A quantum dot of six unit cubes in two layers

Layer 1:
A · · ·
B C D E

Layer 2:
· · · ·
F · · ·

Layers are stacked along z, with x to the right and y up the page. Bound the lowest eigenvalue λ of the continuum −∇² in the union of A to F, with ψ = 0 on its surface. Which shared faces matter most to the lower bound?

Bounds are rounded outwards (lower ones down, upper ones up). Gaps and losses come from the printed bounds.

Enlarging the dot lowers λ, so the enclosing 4×2×2 box gives λ ≥ π²(1/16 + 1/4 + 1/4) ≥ 5.551. The ball of the same volume 6, with a radius just under 1.1273, lies lower too (Faber–Krahn), so λ ≥ π²/1.1273² ≥ 7.766. Along a wall-to-wall chord of length ℓ, the kinetic energy is at least π²/ℓ² per unit probability. Summed over the axis-parallel chords through a point, 1/ℓ² is 1/16 + 1/4 + 1/4 = 9/16 in B; 1/16 + 1 + 1 = 33/16 in C, D and E; 1/4 + 1 + 1 = 9/4 in A and F. So λ ≥ 9π²/16 ≥ 5.551.

A plane section, which costs at least its own lowest level (certified separately), can replace two of the chords. Each cube then pays for its section and for the chord normal to it.

normal | sections and their lower bounds | a cheapest cube | λ ≥
x | ABF 9.58; C, D, E 19.73 | B: 9.58 + π²/16 | 10.19
y | BCDEF 9.31; A 19.73 | B: 9.31 + π²/4 | 11.77
z | ABCDE 9.31; F 19.73 | B: 9.31 + π²/4 | 11.77

The inscribed 4×1×1 box BCDE gives λ ≤ 33π²/16 ≤ 20.36. A better trial state mixes the normalized ground states of three boxes, each extended by zero: u₁ on BCDE (4×1×1, level 20.36), u₂ on AB (1×2×1, level 22.21) and u₃ on BF (1×1×2, level 22.21). Where they overlap, (∫uᵢuⱼ, ∫∇uᵢ·∇uⱼ) is (0.144, 1.87) for u₁u₂ and u₁u₃; (0.360, 5.34) for u₂u₃. These are rounded to the safe side, and ψ = 5u₁ + 3u₂ + 3u₃ has ∫ψ² ≥ 58.12 and ∫|∇ψ|² ≤ 1117.1, so λ ≤ 19.23.

Hersch's method gives each shared face its own number p, and adds p∫ψ² over that face to the energy on one side and −p∫ψ² on the other, which changes nothing in total. Each cube then separates into intervals with these Robin coefficients at their ends (∞ at walls), and λ is at least the lowest cube's level. The table gives each interval's two coefficients and its ground state, with rounded constants and coordinates measured within the cube, and adds up the exact levels, each rounded down.

cube | x ends: ground state | y | z | level ≥
A | (∞, ∞): sin(πx) | (−2, ∞): sinh(1.92(1−y)) | (∞, ∞): sin(πz) | 9.86 − 3.67 + 9.86 = 16.05
B | (∞, 2): sin(2.29x) | (∞, 2): sin(2.29y) | (∞, 2): sin(2.29z) | 5.23 + 5.23 + 5.23 = 15.69
C | (−2, 2): exp(−2x) | (∞, ∞): sin(πy) | (∞, ∞): sin(πz) | −4.00 + 9.86 + 9.86 = 15.72
D | (−2, 2): exp(−2x) | (∞, ∞): sin(πy) | (∞, ∞): sin(πz) | −4.00 + 9.86 + 9.86 = 15.72
E | (−2, ∞): sinh(1.92(1−x)) | (∞, ∞): sin(πy) | (∞, ∞): sin(πz) | −3.67 + 9.86 + 9.86 = 16.05
F | (∞, ∞): sin(πx) | (∞, ∞): sin(πy) | (−2, ∞): sinh(1.92(1−z)) | 9.86 + 9.86 − 3.67 = 16.05

Hence λ ≥ 15.69, set by B, which beats the planes' 11.77. Subdividing tightens this. Each row below uses the optimal p on its grid for the lower bound, and Rayleigh–Ritz with piecewise triquadratic functions for the upper one. Graded parts grow as 1:3:5 from both ends.

parts per side | numbers p | functions | lower | upper | gap/upper | time
1 | 5 | 11 | 15.80 | 17.60 | 10% | 5 ms
2 equal | 92 | 207 | 16.15 | 17.27 | 6.5% | 20 ms
4 equal | 944 | 2303 | 16.56 | 17.11 | 3.2% | 0.1 s
4 graded | 944 | 2303 | 16.71 | 17.08 | 2.2% | 90 ms
6 graded | 3420 | 8591 | 16.86 | 17.05 | 1.1% | 0.7 s

The undivided cubes give 15.80 with optimal p. Here one face at a time is held at p = 0, a plain Neumann cut, and the others are re-optimized.

face | size of its best p | λ ≥ | loss
A–B or B–F | 2.06 | 13.74 | 2.06
B–C | 1.98 | 13.77 | 2.03
C–D | 1.98 | 15.76 | 0.04
D–E | 2.06 | 15.80 | <0.01